Where Temple's bound loses for ¹A₁, ³B₂ and ¹B₂ in He₂H³⁺ (isosceles triangle with apex angle 75°, R = 1.25 bohr)

Two electrons move in the continuum around fixed nuclei: He(1) and He(2) are each a distance R from H, at an angle of 75°, where R = 1.25. In atomic units Ĥ = h₁ + h₂ + 1/r₁₂, with h = −∇²/2 − 2/r_He(1) − 1/r_H − 2/r_He(2). Energies omit the nuclear repulsion, 2·2/1.25 + 4/1.522 ≈ 5.828. The point group is C2v, with He(1) at (0, 0.76, −0.20), H at (0, 0, 0.79) and He(2) at (0, −0.76, −0.20). In each of the sectors ¹A₁ (totally symmetric), ³B₂ (transforming like y) and ¹B₂, the levels are E₀ ≤ E₁ ≤ …, with each multiplet counted once. How is a trial function's residual spread over kinetic energy, and what does weighting it gain?

Bounds are rounded outwards (lower ones and ρ down, upper ones up), and gaps and percentages come from the printed numbers. Gaps, w and w·m are rounded up, and shares of ‖r‖² down.

Certified lower bounds on the levels of h include −4.537 (1a₁), −3.560 (1b₂), −2.568 (2a₁) and −1.481 (2b₂). Their sums bound the levels of Ĥ, as the repulsion is positive. Bazley's projection, 1/r₁₂ ≥ (Q r₁₂ Q)⁻¹ with Q spanned by the pairs of 37 orbitals, restores part of it:

sector | some low configurations without repulsion | Bazley's E₀ ≥ | Bazley's E₁ ≥
¹A₁ | (1a₁)² −9.074, (1b₂)² −7.120, 1a₁ 2a₁ −7.105 | −8.135 | −6.378
³B₂ | 1a₁ 1b₂ −8.097, 1b₂ 2a₁ −6.128, 1a₁ 2b₂ −6.018 | −7.449 | −5.576
¹B₂ | 1a₁ 1b₂ −8.097, 1b₂ 2a₁ −6.128, 1a₁ 2b₂ −6.018 | −6.977 | −5.597

For a normalized ψ of K symmetrized correlated Gaussians, λ = ⟨Ĥ⟩ is an upper bound and r = (Ĥ − λ)ψ is the residual. If λ < ρ ≤ E₁, then (Ĥ − E₀)(Ĥ − ρ) ≥ 0, which gives Temple's E₀ ≥ λ − ‖r‖²/(ρ − λ). Even with half its kinetic energy, h is certified to stay above −6.6. So with T the electrons' kinetic energy and any s > 0, Ĥ + c ≥ (T + s)/2 for c = 13.2 + s/2. Dividing the product by Ĥ + c discounts the residual's short wavelengths, and gives the weighted bound E₀ ≥ λ − μ(ρ + c)/(ρ − λ) for a certified μ ≥ 2⟨r|(T + s)⁻¹|r⟩. Both norms are rounded up far enough to cover the rounding of λ.

Both norms come from m(t) = ⟨r|exp(−tT)|r⟩, in which kinetic energies above about 1/t are damped: ‖r‖² = m(0), and μ must be at least 2∫exp(−st)m(t)dt over t > 0. That integrand is convex, so trapezoids overestimate it, and any μ ≥ Σ w·m will do. The weight w is exp(−st) times the lengths of the intervals beside t, with 2/s for the unbounded one. Each sector's first table has m for several bases, and that sum for the largest, all rounded up. Its second compares some smaller bases' gaps with their error, estimated by the height δ of their λ above the best one.

¹A₁ has ρ = −6.378, s = 2 and c = 14.2:

t | m, K = 16 | m, K = 64 | m, K = 256 | w | w·m
0 | 2.36 | 0.324 | 0.0682 | 1.00×10⁻⁶ | 6.82×10⁻⁸
1×10⁻⁶ | not computed | not computed | 0.00585 | 5.00×10⁻⁶ | 2.93×10⁻⁸
5×10⁻⁶ | not computed | not computed | 0.00194 | 1.90×10⁻⁵ | 3.69×10⁻⁸
2×10⁻⁵ | not computed | 0.0462 | 0.000708 | 9.50×10⁻⁵ | 6.73×10⁻⁸
0.0001 | not computed | 0.0193 | 0.000245 | 0.000480 | 1.18×10⁻⁷
0.0005 | 0.454 | 0.00671 | 8.69×10⁻⁵ | 0.00190 | 1.66×10⁻⁷
0.002 | 0.164 | 0.00279 | 3.55×10⁻⁵ | 0.00947 | 3.37×10⁻⁷
0.01 | 0.0430 | 0.000807 | 1.10×10⁻⁵ | 0.0471 | 5.19×10⁻⁷
0.05 | 0.00872 | 0.000162 | 2.05×10⁻⁶ | 0.172 | 3.53×10⁻⁷
0.2 | 0.00154 | 2.23×10⁻⁵ | 2.69×10⁻⁷ | 0.637 | 1.72×10⁻⁷
1 | 0.000113 | 1.85×10⁻⁶ | 1.70×10⁻⁸ | 0.244 | 4.15×10⁻⁹

The sum is at most 1.88×10⁻⁶. With μ = 1.88×10⁻⁶ and λ = −8.09341985 the gap is 1.88×10⁻⁶·7.822/1.71541985 ≤ 0.00000858, against Temple's 0.0682/1.71541985 ≤ 0.0398. So E₀ ∈ [−8.09342843, −8.09341985].

K | λ | δ | ‖r‖² | μ | Temple gap/δ | weighted gap/δ
4 | −8.032 | 0.0614 | 5.68 | 0.123 | 56 | 9.5
8 | −8.077 | 0.0164 | 3.72 | 0.0357 | 134 | 10
16 | −8.0903 | 0.00312 | 2.36 | 0.00816 | 442 | 12
32 | −8.09286 | 0.000560 | 1.10 | 0.00142 | 1145 | 12
64 | −8.093369 | 5.09×10⁻⁵ | 0.324 | 0.000140 | 3711 | 13

³B₂ has ρ = −5.576, s = 2 and c = 14.2:

t | m, K = 16 | m, K = 64 | m, K = 256 | w | w·m
0 | 1.81 | 0.375 | 0.0709 | 1.00×10⁻⁶ | 7.09×10⁻⁸
1×10⁻⁶ | not computed | not computed | 0.00429 | 5.00×10⁻⁶ | 2.15×10⁻⁸
5×10⁻⁶ | not computed | not computed | 0.00128 | 1.90×10⁻⁵ | 2.44×10⁻⁸
2×10⁻⁵ | not computed | 0.0429 | 0.000458 | 9.50×10⁻⁵ | 4.36×10⁻⁸
0.0001 | 0.525 | 0.0163 | 0.000152 | 0.000480 | 7.30×10⁻⁸
0.0005 | 0.216 | 0.00378 | 5.38×10⁻⁵ | 0.00190 | 1.03×10⁻⁷
0.002 | 0.109 | 0.00132 | 2.39×10⁻⁵ | 0.00947 | 2.27×10⁻⁷
0.01 | 0.0328 | 0.000397 | 8.49×10⁻⁶ | 0.0471 | 4.00×10⁻⁷
0.05 | 0.00660 | 8.92×10⁻⁵ | 1.75×10⁻⁶ | 0.172 | 3.01×10⁻⁷
0.2 | 0.00113 | 1.10×10⁻⁵ | 2.16×10⁻⁷ | 0.637 | 1.38×10⁻⁷
1 | 6.47×10⁻⁵ | 4.98×10⁻⁷ | 8.17×10⁻⁹ | 0.244 | 2.00×10⁻⁹

The sum is at most 1.41×10⁻⁶. With μ = 1.41×10⁻⁶ and λ = −7.43717526 the gap is 1.41×10⁻⁶·8.624/1.86117526 ≤ 0.00000654, against Temple's 0.0709/1.86117526 ≤ 0.0381. So E₀ ∈ [−7.43718180, −7.43717526].

K | λ | δ | ‖r‖² | μ | Temple gap/δ | weighted gap/δ
4 | −7.395 | 0.0422 | 5.69 | 0.0808 | 74 | 9.1
8 | −7.425 | 0.0122 | 4.32 | 0.0272 | 192 | 10
16 | −7.4349 | 0.00228 | 1.81 | 0.00529 | 427 | 11
32 | −7.43690 | 0.000275 | 0.796 | 0.000735 | 1555 | 12
64 | −7.437146 | 2.93×10⁻⁵ | 0.375 | 8.04×10⁻⁵ | 6877 | 13

¹B₂ has ρ = −5.597, s = 2 and c = 14.2:

t | m, K = 16 | m, K = 64 | m, K = 256 | w | w·m
0 | 2.40 | 0.412 | 0.0762 | 5.00×10⁻⁶ | 3.81×10⁻⁷
5×10⁻⁶ | not computed | not computed | 0.00290 | 2.00×10⁻⁵ | 5.80×10⁻⁸
2×10⁻⁵ | not computed | 0.0793 | 0.00116 | 9.50×10⁻⁵ | 1.11×10⁻⁷
0.0001 | not computed | 0.0342 | 0.000470 | 0.000480 | 2.26×10⁻⁷
0.0005 | 0.501 | 0.00958 | 0.000199 | 0.00190 | 3.79×10⁻⁷
0.002 | 0.214 | 0.00354 | 9.86×10⁻⁵ | 0.00947 | 9.34×10⁻⁷
0.01 | 0.0649 | 0.00102 | 3.48×10⁻⁵ | 0.0471 | 1.64×10⁻⁶
0.05 | 0.0126 | 0.000210 | 7.16×10⁻⁶ | 0.172 | 1.24×10⁻⁶
0.2 | 0.00207 | 2.98×10⁻⁵ | 9.33×10⁻⁷ | 0.637 | 5.95×10⁻⁷
1 | 8.16×10⁻⁵ | 1.44×10⁻⁶ | 3.97×10⁻⁸ | 0.244 | 9.69×10⁻⁹

The sum is at most 5.58×10⁻⁶. With μ = 5.58×10⁻⁶ and λ = −6.8910778 the gap is 5.58×10⁻⁶·8.603/1.2940778 ≤ 0.0000371, against Temple's 0.0762/1.2940778 ≤ 0.0589. So E₀ ∈ [−6.8911149, −6.8910778].

K | λ | δ | ‖r‖² | μ | Temple gap/δ | weighted gap/δ
1 | −6.473 | 0.418 | 9.82 | 0.716 | 27 | 17
2 | −6.750 | 0.141 | 8.43 | 0.270 | 52 | 14
4 | −6.832 | 0.0591 | 5.62 | 0.109 | 77 | 13
8 | −6.869 | 0.0221 | 3.90 | 0.0428 | 139 | 13
16 | −6.8865 | 0.00458 | 2.40 | 0.0108 | 406 | 16

At most 2.72 m(t) of ‖r‖² can lie at kinetic energies T < 1/t, so the rest lies higher. That share is shown for the largest basis, using a lower bound on its ‖r‖². The table also gives the factors by which the error and the two norms fall as K grows, and the enclosure's width relative to the ionization energy (the ion's ground energy, from a separate trial function, less this level's upper bound: −4.536 + 8.093 = 3.557 for ¹A₁, −4.536 + 7.437 = 2.901 for ³B₂, −4.536 + 6.891 = 2.355 for ¹B₂).

sector | share of ‖r‖² | K | δ falls by | μ by | ‖r‖² by | width | seconds for the largest basis
¹A₁ | 1 − 2.72·0.00585/0.0680 ≥ 76% at T > 1000000 | 16 → 64 | 61 | 58 | 7.3 | 0.00024% | 71
³B₂ | 1 − 2.72·0.00429/0.0707 ≥ 83% at T > 1000000 | 16 → 64 | 78 | 66 | 4.8 | 0.00023% | 67
¹B₂ | 1 − 2.72·0.00290/0.0760 ≥ 89% at T > 200000 | 4 → 16 | 13 | 10 | 2.3 | 0.0016% | 52